Ground-space overlaps and the gap of an AKLT chain with biaxial anisotropy

On an infinite chain with the Cartesian spin-1 states |x⟩, |y⟩, |z⟩, Ω has amplitudes ⋯A(s₁)A(s₂)⋯, where
A(x) = [[0,4], [4,0]]
A(y) = [[0,5], [−5,0]]
A(z) = [[6,0], [0,−6]]
In H = Σhᵢ, each h projects 2 adjacent sites on the kernel of their density matrix in Ω. Bound the bulk gap Δ.

All bounds are rounded outwards (lower ones down, upper ones up). Percentages come from the printed bounds.

The entries of A(s₁)A(s₂) give the 2-site states that occur in Ω:
(1,1): 16|xx⟩ − 20|xy⟩ + 20|yx⟩ − 25|yy⟩ + 36|zz⟩
(1,2): −24|xz⟩ − 30|yz⟩ + 24|zx⟩ + 30|zy⟩
(2,1): 24|xz⟩ − 30|yz⟩ − 24|zx⟩ + 30|zy⟩
(2,2): 16|xx⟩ + 20|xy⟩ − 20|yx⟩ − 25|yy⟩ + 36|zz⟩
They span 4 of 9 dimensions. Products of length 2 span all 2×2 matrices and 3 sites have exactly 4 zero-energy states. So on any longer stretch those differ only by their end indices, and Ω is the infinite chain's only one.

Lower bounds. Let εₘ be the least nonzero level of m consecutive terms with open ends. Terms more than 1 apart commute, so their products are ≥ 0, and ‖h‖ ≤ 1. Squaring the block and adding its translates, as Knabe did, then gives Δ ≥ (mεₘ − 1)/(m − 1). Gosset and Mozgunov's weights j(m + 1 − j) on the terms give (28/27)(ε₆ − 3/28) at m = 6. A semidefinite program also finds a γ for which H² − γH splits into positive m-term pieces and positive distant products, so Δ ≥ γ.
m | largest matrix | εₘ ≥ | Knabe | Gosset–Mozgunov | unknowns in the program | γ | seconds
2 | 7 | 1/2 | none | none | 6 | none | 0.01
3 | 21 | 0.3536 | 0.0304 | 0.0744 | 78 | 0.110 | 0.05
4 | 61 | 0.2791 | 0.0388 | 0.0941 | 780 | 0.1223 | 0.5
5 | 183 | 0.2345 | 0.0431 | 0.100 | 7260 | 0.12412 | 72
6 | 547 | 0.2065 | 0.0478 | 0.103 | – | not run | 0.7

The transfer map E(X) = ΣA(s)XA(s)ᵀ is [[36,41], [41,36]] on X₁₁,X₂₂ and [[−36,−9], [−9,−36]] on X₁₂,X₂₁. From (x + 45)(x + 27)(x + 5)(x − 77) = 0 its top eigenvalue is λ = 77, with left eigenvector L = diag(1, 1) and right R = diag(1, 1). The next in modulus is −45, so the correlation length is 1.86.

Inner products of n-site ground states are entries of Eⁿ, here block by block:
E²: [[2977,2952], [2952,2977]]; [[1377,648], [648,1377]]
They fix δ = ‖G_XY G_YZ − G_XYZ‖, where G projects on the zero-energy states of adjacent stretches X, Y, Z. Following Fannes, Nachtergaele and Werner, cover the chain by blocks XY of m terms, s = |X| = |Z| sites apart. Each is at least εₘ(1 − G), and those projectors add up to an operator with gap at least 1 − 2δ. Averaging over the s placements gives Δ ≥ (s/m)εₘ(1 − 2δ):
2+1+2 sites: δ ≤ 0.545, no bound
2+2+2 sites: δ ≤ 0.307, Δ ≥ (2/3)·0.3536·0.386 ≥ 0.0909
3+2+3 sites: δ ≤ 0.33, Δ ≥ (3/4)·0.2791·0.34 ≥ 0.0711
3+3+3 sites: δ ≤ 0.192, Δ ≥ (3/5)·0.2345·0.616 ≥ 0.0866
4+3+4 sites: δ ≤ 0.197, Δ ≥ (4/6)·0.2065·0.606 ≥ 0.0834
Nachtergaele's martingale method instead sorts an excitation by the leftmost site Z at which it leaves the ground space. If YZ has n sites and m terms, X is infinite and δ√n < 1, then Δ ≥ εₘ(1 − δ√n)²/m:
∞+2+1 sites: δ ≤ 0.286, δ√3 ≤ 0.496, Δ ≥ 1/2·0.504²/2 ≥ 0.0635
∞+3+1 sites: δ ≤ 0.164, δ√4 ≤ 0.328, Δ ≥ 0.3536·0.672²/3 ≥ 0.0532
∞+4+1 sites: δ ≤ 0.0951, δ√5 ≤ 0.213, Δ ≥ 0.2791·0.787²/4 ≥ 0.0432
∞+5+1 sites: δ ≤ 0.0554, δ√6 ≤ 0.136, Δ ≥ 0.2345·0.864²/5 ≥ 0.0350
∞+6+1 sites: δ ≤ 0.0324, δ√7 ≤ 0.086, Δ ≥ 0.2065·0.914²/6 ≥ 0.0287

One site has density matrix [[16,0,0], [0,25,0], [0,0,36]]/77. A single mode Σₓe^(ikx)(Oₓ − ⟨O⟩)Ω is orthogonal to Ω, so Δ is at most its energy f/S, where f and S are the Fourier sums over all x of ⟨O₀†HOₓ⟩ and of the connected Cₓ = ⟨O₀†Oₓ⟩. Cₓ and S come from unrounded values. Leaving out each O that repeats a bound:
O | ⟨O⟩ | C₀, C₁, C₂ | f | k | S | Δ ≤
|x⟩⟨x| | 16/77 | 976/5929, 0, 0 | 0.2408 − 0.08841 cos k | 0 | 976/5929 | 0.926
|x⟩⟨y| | 0 | 25/77, −400/5929, 0.00438 | 4856725/12907433 − (2135475/12907433) cos k | 0 | 625/3157 | 82/77
|x⟩⟨z| | 0 | 36/77, −576/5929, 0.0341 | 0.542 − 0.105 cos k | π | 0.767 | 0.844
|y⟩⟨y| | 25/77 | 0.219, 0, 0 | 0.370 − 0.0690 cos k | 0 | 0.219 | 1.38
|y⟩⟨z| | 0 | 36/77, −900/5929, 0.0887 | 0.532 − 0.0950 cos k | π | 369/308 | 0.524
|z⟩⟨x| | 0 | 16/77, −576/5929, 0.0341 | 0.1893 − 0.1029 cos k | π | 976/1925 | 0.577
|z⟩⟨y| | 0 | 25/77, −900/5929, 0.0887 | 0.296 − 0.0849 cos k | π | 325/308 | 0.361
|z⟩⟨z| | 36/77 | 0.249, 0, 0 | 0.426 − 0.0720 cos k | 0 | 0.249 | 1.43
Optimizing a plane wave of one tensor that replaces the A's on 1, 2, 3, 4, 5 sites (8, 24, 72, 216, 648 parameters, 2 s) gives Δ ≤ 0.1263, 0.12467, 0.12459, 0.12458, 0.12458 at k = π.

So 0.12412 ≤ Δ ≤ 0.12458, a width of 0.37% of the upper bound. Overlapping blocks reach 73% of the upper bound, and the martingale method 51%.